A sum of squares for the transverse-field Ising model on a tree of six sites

Each site has a spin ½ with Pauli matrices X, Y, Z, and a string is a product of these. Enclose the lowest eigenvalue E₀ of
  (a) H = −Z₁Z₂ − 3Z₂Z₃ − 3Z₃Z₄ − 3Z₃Z₅ − Z₅Z₆ − 5X₁ − X₂ − 5X₃ − 5X₄ − X₅ − 5X₆
  (b) H = −4Z₁Z₂ − 4Z₂Z₃ − 2Z₃Z₄ − 4Z₃Z₅ − 4Z₅Z₆ − X₁ − 2X₂ − 2X₃ − X₄ − 2X₅ − X₆

Bounds are rounded outwards (lower ones down, upper ones up). Unless stated otherwise, percentages come from the rounded numbers as printed.

(a) Giving each term its own lowest eigenvalue, E₀ ≥ −33. The aim is to write the energy as a constant plus squares A†A, whose means cannot be negative. H is unchanged by the site permutation (1 6)(2 5). Average the ground state over the group that this generates, and write ≃ between operators that then have equal means. Then H ≃ −2Z₁Z₂ − 6Z₂Z₃ − 3Z₃Z₄ − 10X₁ − 2X₂ − 5X₃ − 5X₄. In A†A, two strings with real coefficients leave a cross term only if they commute, and a relative factor i reverses that. Take
  A₁ = 3 − 6Z₂Z₃ + 5iZ₂Y₃ − iY₃Z₄ + Z₂Z₄ + 2Z₂Z₅
    A₁†A₁ = 76 − 36Z₂Z₃ − 4Z₂Z₄ + 12Z₂Z₅ − 60X₃ + 12Z₂X₃Z₄ − 12Z₃Z₄ − 24Z₃Z₅ + 4Z₄Z₅ ≃ 76 − 60Z₂Z₃ + 12Z₂Z₅ − 60X₃ + 12Z₂X₃Z₄ − 12Z₃Z₄
  A₂ = 4 − 4X₁ − iY₁Z₂
    A₂†A₂ = 33 − 32X₁ − 8Z₁Z₂
  A₃ = 6 − 3Z₃Z₅ − 4X₅ − 2Z₂Z₅
    A₃² = 65 − 36Z₃Z₅ − 48X₅ − 24Z₂Z₅ + 12Z₂Z₃ ≃ 65 − 24Z₂Z₃ − 48X₂ − 24Z₂Z₅
  A₄ = 2 − 6Z₃Z₄ + iZ₂Y₃ + 5iZ₃Y₄
    A₄†A₄ = 66 − 24Z₃Z₄ − 12Z₂X₃Z₄ − 60X₄
Let W = 2A₁†A₁ + 6A₂†A₂ + A₃² + 2A₄†A₄, and compare it with the energy term by term:
operator | coefficient in W | in 24H
Z₁Z₂ | 6·(−8) = −48 | −48
Z₂Z₃ | 2·(−60) − 24 = −144 | −144
Z₃Z₄ | 2·(−12) + 2·(−24) = −72 | −72
X₁ | 6·(−32) = −192 | −240
X₂ | −48 | −48
X₃ | 2·(−60) = −120 | −120
X₄ | 2·(−60) = −120 | −120
Z₂Z₅ | 2·12 − 24 = 0 | 0
Z₂X₃Z₄ | 2·12 + 2·(−12) = 0 | 0
1 | 2·76 + 6·33 + 65 + 2·66 = 547 | 0
So 24H ≃ W − 547 − 48X₁. As ⟨W⟩ ≥ 0 and no string's mean exceeds 1 in size, E₀ ≥ (−547 − 48)/24 = −595/24 ≥ −24.7917.

For an upper bound, take these blocks side by side (unnormalized, with Z = 1 on ↑):
  |↑↑⟩ + 4|↑↓⟩ + |↓↑⟩ + 5|↓↓⟩ on sites 1 and 2, with ⟨X₁⟩ = 42/43, ⟨X₂⟩ = 18/43, ⟨Z₂⟩ = −39/43, ⟨Z₁Z₂⟩ = 9/43
  |↑↑⟩ + |↑↓⟩ + 2|↓↑⟩ + 3|↓↓⟩ on sites 3 and 4, with ⟨X₃⟩ = 2/3, ⟨Z₃⟩ = −11/15, ⟨X₄⟩ = 14/15, ⟨Z₃Z₄⟩ = 1/3
  |↑↑⟩ + |↑↓⟩ + 4|↓↑⟩ + 5|↓↓⟩ on sites 5 and 6, with ⟨X₅⟩ = 18/43, ⟨Z₅⟩ = −39/43, ⟨X₆⟩ = 42/43, ⟨Z₅Z₆⟩ = 9/43
A term's mean is the product of its parts' means in the blocks. This gives ⟨H⟩ = −9/43 − 3·(−39/43)·(−11/15) − 3·(1/3) − 3·(−11/15)·(−39/43) − 9/43 − 5·(42/43) − 18/43 − 5·(2/3) − 5·(14/15) − 18/43 − 5·(42/43) = −5163/215 ≤ −24.0139.

Hence −24.7917 ≤ E₀ ≤ −24.0139, a gap of 3.2% of the trial energy's depth below the spectrum's mean (at 0). Numerically (uncertified) E₀ ≈ −24.4641, so the upper bound has 58% of the slack. Of the unrounded lower bound's slack in the ground state, in shares rounded to add up, the squares in turn hold 46%, 7%, 22%, 15%, and the leftover terms 10%.

(b) Term by term, E₀ ≥ −27. Average as before. Then H ≃ −8Z₁Z₂ − 8Z₂Z₃ − 2Z₃Z₄ − 2X₁ − 4X₂ − 2X₃ − X₄. Take
  A₁ = 2 − 2Z₃Z₄ − X₄
    A₁² = 9 − 8Z₃Z₄ − 4X₄
  A₂ = 6 − 4Z₁Z₂ − 2Z₂Z₃ − X₁ − 2X₂
    A₂² = 61 − 48Z₁Z₂ − 24Z₂Z₃ − 12X₁ − 24X₂ + 16Z₁Z₃ + 4X₁Z₂Z₃ + 4X₁X₂
  A₃ = X₁ − 6X₂ − 6iY₂Z₃
    A₃†A₃ = 73 − 12X₁X₂ − 72Z₂Z₃
  A₄ = 6Z₃Z₅ − 4Z₅Z₆ − X₆ − 3iY₃Z₅
    A₄†A₄ = 62 − 48Z₃Z₆ − 12Z₃Z₅X₆ − 36X₃ ≃ 62 − 48Z₁Z₃ − 12X₁Z₂Z₃ − 36X₃
Let W = 9A₁² + 6A₂² + 2A₃†A₃ + 2A₄†A₄:
operator | in W | in 36H
Z₁Z₂ | 6·(−48) = −288 | −288
Z₂Z₃ | 6·(−24) + 2·(−72) = −288 | −288
Z₃Z₄ | 9·(−8) = −72 | −72
X₁ | 6·(−12) = −72 | −72
X₂ | 6·(−24) = −144 | −144
X₃ | 2·(−36) = −72 | −72
X₄ | 9·(−4) = −36 | −36
Z₁Z₃ | 6·16 + 2·(−48) = 0 | 0
X₁Z₂Z₃ | 6·4 + 2·(−12) = 0 | 0
X₁X₂ | 6·4 + 2·(−12) = 0 | 0
1 | 9·9 + 6·61 + 2·73 + 2·62 = 717 | 0
So 36H ≃ W − 717. As ⟨W⟩ ≥ 0, E₀ ≥ −239/12 ≥ −19.9167.

For an upper bound, take these blocks side by side:
  |↑↓⟩ + |↓↑⟩ + 7|↓↓⟩ on sites 1 and 2, with ⟨X₁⟩ = ⟨X₂⟩ = 14/51, ⟨Z₂⟩ = −49/51, ⟨Z₁Z₂⟩ = 47/51
  |↑↓↓⟩ + |↓↑↓⟩ + |↓↓↑⟩ + 7|↓↓↓⟩ on sites 3, 5 and 6, with ⟨X₃⟩ = ⟨X₅⟩ = ⟨X₆⟩ = 7/26, ⟨Z₃⟩ = −25/26, ⟨Z₃Z₅⟩ = ⟨Z₅Z₆⟩ = 12/13
  |↑⟩ + 4|↓⟩ on site 4, with ⟨X₄⟩ = 8/17, ⟨Z₄⟩ = −15/17
This gives ⟨H⟩ = −4·(47/51) − 4·(−49/51)·(−25/26) − 2·(−25/26)·(−15/17) − 4·(12/13) − 4·(12/13) − 14/51 − 2·(14/51) − 2·(7/26) − 8/17 − 2·(7/26) − 7/26 ≤ −19.1033.

Hence −19.9167 ≤ E₀ ≤ −19.1033, a gap of 4.3% of the trial energy's depth below the spectrum's mean (at 0). Numerically E₀ ≈ −19.2257, so the lower bound has 85% of the slack. The squares hold 7%, 14%, 28%, 51%.